Bounds without integrals for a well between two plateaus

(a) A particle on the line has H = −d²/dx² + V with V = 4 tanh³x + 4 tanh²x − 4 tanh x (ħ²/2m = 1). E₀ is its lowest energy. Enclose E₀ between the extremes of local energies.
(b) As in (a), with V = 4 tanh³x + 12 tanh²x − 4 tanh x.
(c) As in (a), with V = 4 tanh³x + 60 tanh²x − 4 tanh x.

Bounds are rounded outwards (lower ones down, upper ones up). Gaps and percentages come from the rounded numbers as printed.

(a) Put t = tanh x ∈ (−1, 1), so that t′ = 1 − t² and V = 4t³ + 4t² − 4t, which tends to 4 on the left and 4 on the right.

The positive function φ = exp(−∫W dx) has the local energy U = Hφ/φ = V + W′ − W². Barta's inequality gives E₀ ≥ inf U. If φ has finite energy, its energy is an average of U, so E₀ ≤ sup U too.

With W = bt + a, U = 4t³ + (−b² − b + 4)t² − (2ab + 4)t + b − a², and inf U is largest near a = −0.401 and b = 1.47. For W = 4t/3 − 1/3,
  W′ = 4/3 − 4t²/3 and W² = 16t²/9 − 8t/9 + 1/9
  U = 4t³ + 8t²/9 − 28t/9 + 11/9
  U − 1/4 = 4t³ + 8t²/9 − 28t/9 + 35/36 = (t − 5/12)²(4t + 81/20) + (31/180)(t − 5/4)² ≥ 0
so E₀ ≥ 1/4 = 0.25.

The same form can make sup U small instead. For W = 13t/5 − 1,
  W′ = 13/5 − 13t²/5 and W² = 169t²/25 − 26t/5 + 1
  U = 4t³ − 134t²/25 + 6t/5 + 8/5
  42/25 − U = −4t³ + 134t²/25 − 6t/5 + 2/25 = (t − 1/8)²(853/200 − 4t) + (19/200)(t − 3/8)² ≥ 0
so E₀ ≤ 42/25 = 1.68. Here W runs from −18/5 to 8/5, so φ decays at both ends.

With W = kt² + bt + a, U = −k²t⁴ + (−2bk − 2k + 4)t³ + (−2ak − b² − b + 4)t² + (−2ab + 2k − 4)t + b − a², and inf U is largest near a = −0.700, b = 1.68 and k = 0.700. For W = 7t²/10 + 67t/40 − 7/10,
  W′ = −7t³/5 − 67t²/40 + 7t/5 + 67/40 and W² = 49t⁴/100 + 469t³/200 + 2921t²/1600 − 469t/200 + 49/100
  U = −49t⁴/100 + 51t³/200 + 799t²/1600 − 51t/200 + 237/200
  U − 23/20 = (t − 1/4)²[(t + 1)(1/2 − 49t/100) + 1263/46400] + (361/46400)(t + 39/76)² ≥ 0
so E₀ ≥ 23/20 = 1.15.

So 1.15 ≤ E₀ ≤ 1.68, a gap of 27% of the zero-point energy (1.95). Numerically (uncertified) E₀ ≈ 1.214. On the same scale the lower bounds 0.25 and 1.15 miss it by 49% and 3.3%, and the upper by 24%.

(b) Put t = tanh x ∈ (−1, 1), so that t′ = 1 − t² and V = 4t³ + 12t² − 4t, which tends to 12 on the left and 12 on the right.

With W = bt + a, U = 4t³ + (−b² − b + 12)t² − (2ab + 4)t + b − a², and inf U is largest near a = −0.386 and b = 2.73. For W = 8t/3 − 1/3,
  W′ = 8/3 − 8t²/3 and W² = 64t²/9 − 16t/9 + 1/9
  U = 4t³ + 20t²/9 − 20t/9 + 23/9
  U − 19/9 = 4t³ + 20t²/9 − 20t/9 + 4/9 = 4(t − 1/3)²(t + 1) + 8t²/9 ≥ 0
so E₀ ≥ 19/9 > 2.11.

The same form can make sup U small instead. For W = 7t/2 − 1/2,
  W′ = 7/2 − 7t²/2 and W² = 49t²/4 − 7t/2 + 1/4
  U = 4t³ − 15t²/4 − t/2 + 13/4
  49/15 − U = −4t³ + 15t²/4 + t/2 + 1/60 = (t + 1/16)²(1073/256 − 4t) + (15/256)(t − 17/240)² ≥ 0
so E₀ ≤ 49/15 < 3.27. Here W runs from −4 to 3, so φ decays at both ends.

So 2.11 ≤ E₀ ≤ 3.27, a gap of 37% of the zero-point energy (3.13). Numerically (uncertified) E₀ ≈ 2.814. On the same scale the lower bound misses it by 22%, and the upper by 15%.

(c) Put t = tanh x ∈ (−1, 1), so that t′ = 1 − t² and V = 4t³ + 60t² − 4t, which tends to 60 on the left and 60 on the right.

With W = bt + a, U = 4t³ + (−b² − b + 60)t² − (2ab + 4)t + b − a², and inf U is largest near a = −0.231 and b = 7.05. For W = 7t − 1/4,
  W′ = 7 − 7t² and W² = 49t² − 7t/2 + 1/16
  U = 4t³ + 4t² − t/2 + 111/16
  U − 83/12 = 4t³ + 4t² − t/2 + 1/48 = (t − 1/16)²(4t + 35/8) + (1/8)(t + 1/8)² + 11/6144 ≥ 0
so E₀ ≥ 83/12 > 6.91.

The same form can make sup U small instead. For W = 15t/2 − 1/4,
  W′ = 15/2 − 15t²/2 and W² = 225t²/4 − 15t/4 + 1/16
  U = 4t³ − 15t²/4 − t/4 + 119/16
  373/50 − U = −4t³ + 15t²/4 + t/4 + 9/400 = (t + 1/30)²(241/60 − 4t) + (487/27000 − t/75) ≥ 0
so E₀ ≤ 373/50 = 7.46. Here W runs from −31/4 to 29/4, so φ decays at both ends.

So 6.91 ≤ E₀ ≤ 7.46, a gap of 7.6% of the zero-point energy (7.28). Numerically (uncertified) E₀ ≈ 7.210. On the same scale the lower bound misses it by 4.1%, and the upper by 3.4%.